The 5gπ level of NaF¹⁹⁺ at R = 2 bohr

An electron in ℝ³ has H = −½Δ − 11/r_A − 9/r_B in atomic units, with A and B fixed 2 apart. In ξ = (r_A+r_B)/2 and η = (r_B−r_A)/2, 5gπ has axial angular momentum m = 1, no node in ξ and 3 nodes in η. We enclose the 5gπ eigenvalue E.

Bounds are rounded outwards (lower ones down, upper ones up). Gaps and percentages come from the printed numbers, unless stated otherwise.

At R = 0 the level is the 5g state of charge 20, at −8. 2pπ, 3dπ, 4fπ and 5gπ never cross, so at large R they end at −121/8 (n = 2 on A), −81/8 (n = 2 on B), −121/18 (n = 3 on A) and −9/2 (n = 3 on B), 5gπ with parabolic numbers n₁ = 0, n₂ = 1.

With E = −(1/2)p², 2r_Ar_B(H−E) splits into
X = −∂(ξ²−1)∂ + 1/(ξ²−1) + p²(ξ²−1) − 40ξ on ξ > 1 and Y = −∂(1−η²)∂ + 1/(1−η²) + p²(1−η²) − 4η on |η| < 1.
Let α be X's lowest eigenvalue, and β Y's fourth. Both grow with p, and they cancel at the p of 5gπ. So any p and λ with α ≥ λ ≥ −β prove E ≥ −(1/2)p², and the reverse inequalities prove the reverse.

For a lower bound take p = 4.42 and λ = −30.6, and put ν = 40/2p = 1000/221 and x = 8.84(ξ−1). Expand in Laguerre functions, f = √x e^(−x/2) Σ cₖLₖ⁽¹⁾(x), whose squared norms go as the binomials C(k+1,1). X is the diagonal 17.68(k+1) − ν(ν−1) − 40, plus D†D with D = x d/dx + x/2 − 779/221, minus 4.42/(x+17.68). D†D is a sum of squares that link neighbouring k. The last term is −1/4 plus more squares, since f²x/(x+17.68) is the minimum of (f−d)² + xd²/17.68 over a second series d with coefficients dₖ. Dropping the squares that reach k ≥ 3 can only lower X + 30.6. It leaves a diagonal tail ≥ 45.1 and this form, exact in the proof and rounded here:
−7.920c₀² + 19.52c₁² + 82.32c₂² + (3.025c₀ + 2c₁)² + 2(2.025c₁ + 3c₂)² + 0.25(c₀ − d₀)² + 0.5(c₁ − d₁)² + 0.75(c₂ − d₂)² + 0.02828(d₀ − d₁)² + 0.08484(d₁ − d₂)².
Gaussian elimination, here and below on the exact form, gives the pivots 0.278 (d₀), 1.26 (c₀), 0.610 (d₁), 2.84 (c₁), 0.822 (d₂), 48.7 (c₂). Each negative one counts an eigenvalue under λ, and with no negative pivot, α ≥ −30.6.

On series Σ (2l+1)uₗPₗ⁽¹⁾(η) of associated Legendre functions, Y − 30.6 has the form Σ C(l+1,2)[(2l+1)(l²+l−34.6)uₗ² + 4(l+2)(uₗ−uₗ₊₁)² + 19.5364(l+2)(l+3)(uₗ−uₗ₊₂)²/(2l+3)]. Dropping the squares that reach l ≥ 10 leaves a tail ≥ 75.4 and this symmetric 9×9 band matrix:
l | diagonal | to l+1 | to l+2 | pivot
1 | −38.91 | −12 | −46.89 | −38.9
2 | −201.5 | −48 | −167.5 | −198
3 | −343.6 | −120 | −390.7 | −281
4 | −40.61 | −240 | −745.9 | 131
5 | 1554 | −420 | −1262 | 1999
6 | 5827 | −672 | −1969 | 1014
7 | 14826 | −1008 | −2896 | 12250
8 | 27306 | −1440 | – | 22412
9 | 51703 | – | – | 50783
With 3 negative pivots, β ≥ 30.6 and E ≥ −(1/2)(4.42)² ≥ −9.769.

For an upper bound keep every square, but set the coefficients with k ≥ 3 or l ≥ 10 to zero, which can only raise α and β. At p = 4.4, λ = −30.65 and ν = 50/11, X + 30.65 gives
−8.116c₀² + 18.97c₁² + 81.25c₂² + (3.045c₀ + 2c₁)² + 2(2.045c₁ + 3c₂)² + 3(1.045c₂)² + 0.25(c₀ − d₀)² + 0.5(c₁ − d₁)² + 0.75(c₂ − d₂)² + 0.02841(d₀ − d₁)² + 0.08523(d₁ − d₂)² + 0.1705d₂²,
which is about −25 at (d₀, c₀, d₁, c₁, d₂, c₂) = (23, 28, −3, −6, 0, 1), so α < −30.65. Y − 30.65 gives Σ C(l+1,2)[(2l+1)(l²+l−34.65)uₗ² + 4(l+2)(uₗ−uₗ₊₁)² + 19.36(l+2)(l+3)(uₗ−uₗ₊₂)²/(2l+3)]:
l | diagonal | to l+1 | to l+2 | pivot
1 | −39.49 | −12 | −46.46 | −39.5
2 | −203.8 | −48 | −165.9 | −200
3 | −349.6 | −120 | −387.2 | −289
4 | −53.36 | −240 | −739.2 | 113
5 | 1531 | −420 | −1251 | 1929
6 | 5789 | −672 | −1951 | 247
7 | 14768 | −1008 | −2870 | 5584
8 | 31293 | −1440 | – | −11487
9 | 59090 | – | – | 62904
With 4 negative pivots, β < 30.65 and E < −9.680.

Keeping N Laguerre and L Legendre terms, and tuning p, gives these bounds on E. The spreads are the distances between the two bounds on α, and on β, at the true p.
N | L | α spread | β spread | lower | upper | gap/(−E) | time
0 | 0 | – | – | −26.5 | none | – | 5 ms
2 | 5 | 0.4 | 6 | −11.9 | −9.3 | 27% | 7 ms
2 | 7 | 0.4 | 0.5 | −9.97 | −9.67 | 3.1% | 7 ms
3 | 9 | 0.002 | 0.004 | −9.6993 | −9.6973 | 0.021% | 8 ms
4 | 11 | 1×10⁻⁸ | 1×10⁻⁵ | −9.6975759 | −9.6975722 | 3.8×10⁻⁵% | 8 ms
4 | 13 | 1×10⁻⁸ | 1×10⁻⁸ | −9.6975723762 | −9.6975723674 | 9.1×10⁻⁸% | 8 ms
The first row, with no squares, solves 4p + 20/p − 400/p² = 24.25. With long cuts but one whole group of squares omitted, the bound is −19.0 without p²(1−η²) (96% too low), −12.0 without D†D (24% too low), −11.3 without 4(1−η) (17% too low) and −9.710 without the differences of the dₖ (0.13% too low).

Uncertified, the eigenfunctions of X and Y for 5gπ have ⟨ξ⟩ = 1.335, ⟨ξ²⟩ = 1.835, ⟨η⟩ = −0.062 and ⟨η²⟩ = 0.428. So ⟨1/r_A⟩ = (1.335 − 0.062)/(1.835 − 0.428) = 0.905, ⟨1/r_B⟩ = (1.335 + 0.062)/(1.835 − 0.428) = 0.993. Their unrounded values give ⟨−½Δ⟩ = 9.20 and, by the virial theorem, dE/dR = 0.25.

Going through the components of 5g, cuts that reach a gap of 0.01% before rounding give:
level | ξ, η nodes | p | N | L | E
5gσ | 0, 4 | 5.0 | 3 | 11 | [−12.486, −12.484]
5gπ | 0, 3 | 4.4 | 3 | 10 | [−9.6981, −9.6974]
5gδ | 0, 2 | 4.0 | 4 | 8 | [−7.9803, −7.9798]
5gφ | 0, 1 | 3.7 | 3 | 7 | [−6.8233, −6.8226]
5gγ | 0, 0 | 3.5 | 3 | 5 | [−5.9742, −5.9736]
This proves 5gσ < 5gπ < 5gδ < 5gφ < 5gγ.